Lowest level of a quantum-well structure with 200 meV barriers

In this cross-section the outer rectangles reach to infinity. The inner columns are 3, 4 and 6 nm wide, and the inner rows, from the top, 5 and 4 nm high.

  1    2    3    4    5
 [6]  [7]  [8]   9   10
 11  [12] [13] [14]  15
 16   17  [18]  19   20

Brackets mark the well material, with V = 0 and effective mass m = 0.2. Elsewhere V = 200 meV and m = 0.22. Bound the lowest level E of −∇·c∇ + V in the plane, where c = (38.1/m) meV·nm², and its binding energy below the continuum of the quantum wells. Then bound the probabilities of some well-occupied rectangles.

Bounds, including those on the binding energy and probabilities, are rounded outwards (lower ones down, upper ones up). Gaps, binding energies and the probabilities' ranges come from the printed bounds.

In meV and nm, c = 190.5 in the well and 173.2 outside. Motion along any one column or row costs at least that line's one-dimensional lowest level ε.

line | well widths | ε ≥
column 1, 6, 11, 16 | 5 nm | 37.2
column 2, 7, 12, 17 | 9 nm | 15.3
column 3, 8, 13, 18 | unbounded | 0
column 4, 9, 14, 19 | 4 nm | 50.1
column 5, 10, 15, 20 | no well | 200
row 1, 2, 3, 4, 5 | no well | 200
row 6, 7, 8, 9, 10 | unbounded | 0
row 11, 12, 13, 14, 15 | 13 nm | 8.2
row 16, 17, 18, 19, 20 | 4 nm | 50.1

The outermost lines put the continuum's edge between 37.261 and 37.262. With ε as the potential along the other axis, and the smaller c throughout, the adiabatic bound is E ≥ 18.4 by columns and 15.6 by rows. Hard walls around a 7×9 nm rectangle give E ≤ 190.5×130π²/3969 ≤ 61.6, too high to show binding.

Hersch's method gives each shared border its own number p, and adds p∫ψ² over that border to the energy on one side and −p∫ψ² on the other, which changes nothing in total. Each rectangle then separates into intervals with these Robin coefficients at their ends (c∂ψ/∂n + pψ = 0), and E is at least the lowest rectangle's level. The table gives each interval's two coefficients and its ground state, with rounded constants and coordinates measured within the rectangle, and adds up the exact levels, each rounded down.

rectangle | x ends: ground state | y ends: ground state | level ≥
1 | (open, −22): exp(0.127x) | (−170, open): exp(−0.982y) | 200 − 2.8 − 166.9 = 30.3
2 | (22, 8): cos(0.232x − 0.50) | (−178, open): exp(−1.03y) | 200 + 9.3 − 183.0 = 26.3
3 | (−8, 160): sin(0.278(4−x) + 0.29) | (−178, open): exp(−1.03y) | 200 + 13.4 − 183.0 = 30.4
4 | (−160, 142): cosh(0.924(6−x) + 1.4) | (−66, open): exp(−0.381y) | 200 − 147.9 − 25.2 = 26.9
5 | (−142, open): exp(−0.820x) | (−98, open): exp(−0.566y) | 200 − 116.5 − 55.5 = 28.0
6 | (open, −36): exp(0.189x) | (116, 170): sin(0.420(5−y) + 0.44) | −6.9 + 33.5 = 26.6
7 | (36, −2): cos(0.220x − 0.71) | (14, 178): sin(0.300(5−y) + 0.31) | 9.2 + 17.1 = 26.3
8 | (2, 138): sin(0.302(4−x) + 0.40) | (−10, 178): sin(0.221(5−y) + 0.23) | 17.4 + 9.3 = 26.7
9 | (−138, 32): cosh(0.797(6−x) + 0.24) | (−104, 66): cosh(0.601(5−y) + 0.75) | 200 − 110.0 − 62.6 = 27.4
10 | (−32, open): exp(−0.185x) | (−170, 98): cosh(0.982(5−y) + 0.66) | 200 − 6.0 − 166.9 = 27.1
11 | (open, −128): exp(0.739x) | (98, −116): cosh(0.670y + 1.2) | 200 − 94.7 − 77.9 = 27.4
12 | (128, −16): sin(0.293x + 0.41) | (122, −14): sin(0.229y + 0.34) | 16.4 + 10.0 = 26.4
13 | (16, 52): cos(0.272x − 0.30) | (54, 10): cos(0.258y − 0.83) | 14.0 + 12.6 = 26.6
14 | (−52, 196): sinh(0.259(6−x) + 0.26) | (120, 104): cos(0.455y − 0.95) | −12.8 + 39.4 = 26.6
15 | (−196, open): exp(−1.13x) | (166, 170): sin(0.534(4−y) + 0.50) | 200 − 221.9 + 49.3 = 27.4
16 | (open, −142): exp(0.820x) | (open, −98): exp(0.566y) | 200 − 116.5 − 55.5 = 28.0
17 | (142, −122): sinh(0.703x + 1.3) | (open, −122): exp(0.704y) | 200 − 85.6 − 86.0 = 28.4
18 | (122, 124): cos(0.471x − 0.94) | (open, −54): exp(0.283y) | 42.1 − 15.4 = 26.7
19 | (−124, 44): cosh(0.716(6−x) + 0.37) | (open, −120): exp(0.693y) | 200 − 88.9 − 83.2 = 27.9
20 | (−44, open): exp(−0.254x) | (open, −166): exp(0.959y) | 200 − 11.2 − 159.2 = 29.6

Hence E ≥ 26.3, set by rectangles 2 and 7. Subdividing tightens this. Each row below uses the optimal p on its grid for the lower bound, and Rayleigh–Ritz with piecewise biquadratic functions for the upper one. Those end in exponential tails.

parts per inner side | per open side | numbers p | lower | upper | gap/binding | time
1 | 1 | 31 | 26.69 | 29.59 | 31% | 10 ms
2 | 2 | 142 | 27.44 | 28.09 | 7.0% | 40 ms
4 | 4 | 604 | 27.77 | 27.95 | 1.9% | 80 ms
8 | 8 | 2488 | 27.886 | 27.930 | 0.47% | 0.5 s
16 | 17 | 10676 | 27.917 | 27.928 | 0.12% | 3.4 s

It binds by 9.333 to 9.345 meV (the table divides by the first), where the adiabatic bound allows 18.9 and the certificate 11.0.

Add a potential ±v where the ground state has probability P. As a trial state it gives E(±v) ≤ E ± vP, so with E ≤ 27.928, Hersch's lower bounds on E(+v) and E(−v) confine P.

place | v | E(+v) ≥ | E(−v) ≥ | proved range of P | best trial state
13 | 2 | 28.378 | 27.371 | 22.5% to 27.9% | 25.2%
8 | 2 | 28.294 | 27.461 | 18.3% to 23.4% | 20.9%
7 | 2 | 28.259 | 27.497 | 16.5% to 21.6% | 19.1%
12 | 5 | 28.464 | 27.263 | 10.7% to 13.3% | 12.0%
the barrier | 5 | 28.056 | 27.711 | 2.5% to 4.4% | 3.5%